Weighted cluster bounds for the Hubbard model on the body-centred cubic lattice at n = 1

Spin-½ electrons move on an infinite three-dimensional lattice. The bond vectors, in the lattice basis, are (1,0,0), (0,1,0), (0,0,1), (1,1,1). Each site has eight bonds.

  H = −Σ_bonds t T_ij + Σ_sites (U/2) q_i²,

with T_ij = Σ_σ (c†_iσ c_jσ + h.c.) and q_i = n_i − 1. Here t = 1 and U = 6. There is n = 1 electron per site, and e is the ground-state energy per site. How well do clusters of 2 to 9 sites, and stars, bound e from below?

Bounds are rounded outwards (lower ones down, upper ones up), and levels are rounded down unless marked “about”. Gaps and percentages come from the printed numbers.

Single bonds. Sharing each site's terms equally among its bonds writes H as a sum of two-site operators h.
  4 per cell: h = −T_12 + 0.375(q_1² + q_2²). Its covalent and even ionic singlets form [[0, −2], [−2, 0.75]]. With N = 0 to 4 electrons the lowest levels are 0.75, −0.625, 0.375 − 0.125√265 ≥ −1.6599, −0.625 and 0.75.
The minima add, so e ≥ 4 × (−1.6599) = −6.6396.

Stars. Give each site its own terms and half of each of its bonds. Its neighbours then enter through a single orbital 2, with hopping ½√(Σt²).
  Σt² = 8 × 1², so h = −√2 T_12 + 3 q_1², with lowest levels 3, 1.5 − 0.5√17 ≥ −0.5616, 1.5 − 0.5√41 ≥ −1.7016, 1.5 − 0.5√17 ≥ −0.5616 and 3 for N = 0 to 4.
So e ≥ −1.7016.

Upper bounds come from trial states. Uncorrelated sites, filled at random so as to minimize just the on-site terms, have energy 0. A Hartree–Fock state in a doubled cell (local spins up to 0.39, hardly any net spin) gives e ≤ −0.9883. Separate rods holding 7/12 of the bonds, in matrix-product states of bond dimension 50, give e ≤ −0.6747. A gap is the distance from a lower bound to −0.9883, relative to the energy 0.9883 gained over the uncorrelated sites.

Anderson's clusters. Averaging a ground state over the lattice's symmetries keeps its energy and gives equivalent terms equal means. So if a cluster operator h has the same total coefficient, for each type of term, as one cell of H, then e = ⟨h⟩, which is at least the lowest level λ of h over all sectors of particle number and Sᶻ. Particle–hole symmetry makes a chemical potential unnecessary. A cluster's means refer to the lowest state of h, or to a mixture if there are several. The table gives the lower bound on e when each total is shared equally, and when the shares are optimized. Sites are named by position, so 100 is the site at (1,0,0).
row | sites | shape | bonds | largest sector | equal weights | optimized | gap | seconds
(a) | 000 001 011 | path | 2 | 9 | −4.5271 | −4.3524 | 340% | <0.1
(b) | 000 001 011 111 | 4-ring | 4 | 36 | −3.0691 | −3.0691 | 211% | <0.1
(c) | 000 001 010 111 | star | 3 | 36 | −3.7050 | −3.3563 | 240% | <0.1
(d) | 000 001 010 011 111 | three 4-rings | 6 | 100 | −2.4695 | −2.3709 | 140% | 0.1
(e) | 000 001 011 101 112 | star | 4 | 100 | −3.2391 | −2.7721 | 180% | 0.1
(f) | 000 001 011 101 111 112 | six 4-rings | 8 | 400 | −2.1392 | −1.9617 | 98% | 0.3
(g) | 000 011 101 110 111 222 | star | 5 | 400 | −2.9273 | −2.3795 | 141% | 0.3
(h) | 000 001 010 011 101 111 112 | eight 4-rings | 10 | 1225 | −2.2213 | −1.9617 | 98% | 2
(i) | 000 011 101 111 121 211 222 | star | 6 | 1225 | −2.6986 | −2.0940 | 112% | 0.9
(j) | 000 001 010 011 100 101 110 111 | twelve 4-rings | 13 | 4900 | −2.2393 | −2.1156 | 114% | 3
(k) | 000 011 101 110 111 112 121 211 | star | 7 | 4900 | −2.5207 | −1.8754 | 90% | 3
(l) | 000 011 101 110 111 112 121 211 222 | star | 8 | 15876 | −2.3768 | −1.7016 | 72% | 39
With equal weights (e), (g), (h), (i), (j), (k) and (l) each lose to some smaller cluster. Optimized, (f) with 6 sites beats every equal-weight row. At equal size, optimized (k) beats (j) despite having fewer bonds.

Number the sites as listed, from 1. Row (a) has bonds 12 23. Its optimized weights round to
  h = −4(T_12 + T_23)/2 + 3 q_2².
With 0, 1, 2, … electrons the lowest levels are about 3.00, −1.70, −4.352, −4.352, −4.352, −1.70, 3.00. The proved minimum gives e ≥ −4.3524.

Row (d) has bonds 12 13 15 24 34 45. Its optimized weights round to
  h = −4(T_12 + T_13 + T_15 + T_24 + T_34 + T_45)/6 + 3(q_1² + q_4²)/2.
The levels are about 3.00, 0.45, −1.73, −2.371, −2.371, −2.371, −2.371, −2.371, −1.73, 0.45, 3.00. The proved minimum gives e ≥ −2.3709.

Row (f) has bonds 12 15 23 24 26 35 45 56. Its optimized weights round to
  h = −4(T_12 + T_15 + T_23 + T_24 + T_26 + T_35 + T_45 + T_56)/8 + 3(q_2² + q_5²)/2.
The levels are about 3.00, 0.65, −1.35, −1.962, −1.962, −1.962, −1.962, −1.962, −1.962, −1.962, −1.35, 0.65, 3.00. The proved minimum gives e ≥ −1.9617.

Row (k) has bonds 15 25 35 45 56 57 58. In its certificate, h is the sum over rows of the coefficient times the average of the operators.
operators | equal share | mean at equal shares (uncertified) | optimized coefficient, rounded
q_i², total 3:
  q_1², q_2², q_3², q_4², q_6², q_7², q_8² | 7/8 | 0.11 | 0
  q_5² | 1/8 | 0.46 | 3
The terms that leave no choice add −4(T_15 + T_25 + T_35 + T_45 + T_56 + T_57 + T_58)/7.
The levels are about 3.00, −0.63, −1.875, −1.875, −1.875, −1.875, −1.875, −1.875, −1.875, −1.875, −1.875, −1.875, −1.875, −1.875, −1.875, −0.63, 3.00. The proved minimum gives e ≥ −1.8754. Equal weights let ⟨q_5²⟩ exceed ⟨q_1²⟩ by 0.35, and the optimum brings both to about 0.28.

Reweighting (k) gains 0.6453, or 42% of its gap at equal weights.

The gap 0.8871 of (k) splits among the terms of H by the difference of their uncertified means:
term | coefficient per site | mean in the bound | in the best trial state | part of the gap
T_ij | −4 | 0.677 | 0.399 | 1.112
q_i² | 3 | 0.278 | 0.203 | −0.225

Result: −1.7016 ≤ e ≤ −0.9883, a gap of 72%. The lower bound comes from the stars, as worked above.